Partition function of an Ising spin glass on the Pappus graph

Spins σ = ±1 on sites a to r have H = −ΣJσσ′ over 27 bonds.
J = 1: cd, cn, de, gl, ho, jk, jq, mr, op, pq, qr
J = −1: ab, af, bc, bi, dk, ef, gh, hi, kl, lm, mn
J = 3: fg, ij
J = −3: ar, ep, no
Bound ln Z at kT = 3.

Bounds are rounded outwards (lower ones down, upper ones up), and the gaps between them come from the printed numbers.

As a trial state, keep only the tree ab, af, ar, cd, cn, de, dk, ef, ep, fg, hi, ij, jq, lm, mn, no, pq. Correlations multiply along it, with t₁ = tanh(1/3) = 0.3215 and t₃ = tanh(1) = 0.7616, so the other bonds' J⟨σσ⟩ are: bc via afed, t₁⁵; bi via afepqj, −t₁⁵t₃²; gh via fepqji, t₁⁴t₃³; gl via fedcnm, −t₁⁶t₃; ho via ijqpedcn, −t₁⁶t₃³; jk via qped, t₁⁴t₃; kl via dcnm, t₁⁵; mr via ncdefa, t₁⁶t₃; op via ncde, t₁³t₃²; qr via pefa, t₁³t₃². Gibbs–Bogoliubov adds (2t₁⁵ + t₁⁴t₃ + 2t₁³t₃² − t₁⁵t₃² + t₁⁴t₃³ − t₁⁶t₃³)/T to 18 ln 2 + 12 ln cosh(1/3) + 5 ln cosh(1), so ln Z ≥ 15.318. Retuning the tree's correlations gives 15.321, with de moving most, to 0.36.

If a random tree contains each bond with probability ρ, then H is the mean of tree models with couplings J/ρ, and convexity bounds ln Z from above. With the two trees
ar, bi, cd, cn, dk, ef, ep, fg, ho, ij, jk, lm, mn, mr, no, pq, qr
ab, af, ar, bc, de, ep, fg, gh, gl, hi, ho, ij, jq, kl, mr, no, op
equally likely, ln Z ≤ 18 ln 2 + 10 ln cosh(2/3) + 5 ln cosh(1) + 2 ln cosh(1/3) ≤ 16.830. Weighting all spanning trees by Π|J| makes ρ = |J| times the effective resistance: it runs from about 0.55 on op to about 0.83 on ar. The unrounded values give 16.949.

Any n sites can hold Σρ ≤ n − 1, and within that limit the best ρ evens out |J|/ρ. Taking the densest part each time, and then contracting it, gives fg, with Σ|J| = 3 for one tree bond; then ij, with Σ|J| = 3 for one tree bond; then no, with Σ|J| = 3 for one tree bond; then ep, with Σ|J| = 3 for one tree bond; then ar, with Σ|J| = 3 for one tree bond; then the rest, with Σ|J| = 22 for twelve tree bonds. So ln Z ≤ 18 ln 2 + 5 ln cosh(1) + 12 ln cosh(11/18) ≤ 16.760, whatever the signs.

Splitting Z by the relative signs of some spins merges them into one, which feels the sum of their fields. Each line bounds one branch's ln Z with its own best ρ, after any constant ΣJσσ′/T among the merged spins.
b = f: field −2a − c − e + 3g − i; 17 ln 2 + 5 ln cosh(1) + 11 ln cosh(2/3) ≤ 16.2348
b = −f: field −c + e − 3g − i; 17 ln 2 + 5 ln cosh(1) + 11 ln cosh(20/33) ≤ 15.8599
b = f = h: field −2a − c − e + 2g − 2i + o; 16 ln 2 + 4 ln cosh(1) + 11 ln cosh(23/33) ≤ 15.3054
b = f = −h: field −2a − c − e + 4g − o; 16 ln 2 + ln cosh(4/3) + 4 ln cosh(1) + ln cosh(2/3) + 9 ln cosh(17/27) ≤ 15.4176
b = −f = h: field −c + e − 4g − 2i + o; 16 ln 2 + ln cosh(4/3) + 4 ln cosh(1) + ln cosh(2/3) + 9 ln cosh(17/27) ≤ 15.4176
b = −f = −h: field −c + e − 2g − o; 16 ln 2 + 4 ln cosh(1) + ln cosh(2/3) + 4 ln cosh(7/12) + 6 ln cosh(5/9) ≤ 14.5600
The table sums Z over these branches and those of further splits, giving each its own retuned tree for the lower bound. The spins are picked greedily for the upper bound, in an untimed search. Gaps are relative to ln Z − 18 ln 2, which by enumeration is 3.364.
spins merged | ln Z ≥ | ln Z ≤ | gap | time
bf | 15.371 | 16.758 | 41% | 0.2 s
bfh | 15.462 | 16.617 | 34% | 0.4 s
bfhd | 15.585 | 16.479 | 27% | 0.6 s
bfhdl | 15.658 | 16.371 | 21% | 1 s
bfhdln | 15.729 | 16.199 | 14% | 1 s
bfhdlnp | 15.762 | 16.122 | 11% | 2 s
bfhdlnpj | 15.815 | 15.955 | 4.2% | 3 s

Of 18 rings of 6 bonds, abihgf, abijqr, afglmr, bcdkji, defglk, efghop, ghijkl and hijqpo are frustrated. Enumeration gives the levels −31 (×2), −29 (×14), −27 (×62), −25 (×162), … and ln Z = 15.841. Bethe's choice ρ = 1 gives 15.846. At other temperatures, without branching, ln Z is bounded as follows.
T | tree ≥ | exact | reweighted ≤
12 | 12.67 | 12.71 | 12.78
6 | 13.24 | 13.38 | 13.63
3/2 | 22.71 | 23.50 | 26.45
3/4 | 42.29 | 42.54 | 50.12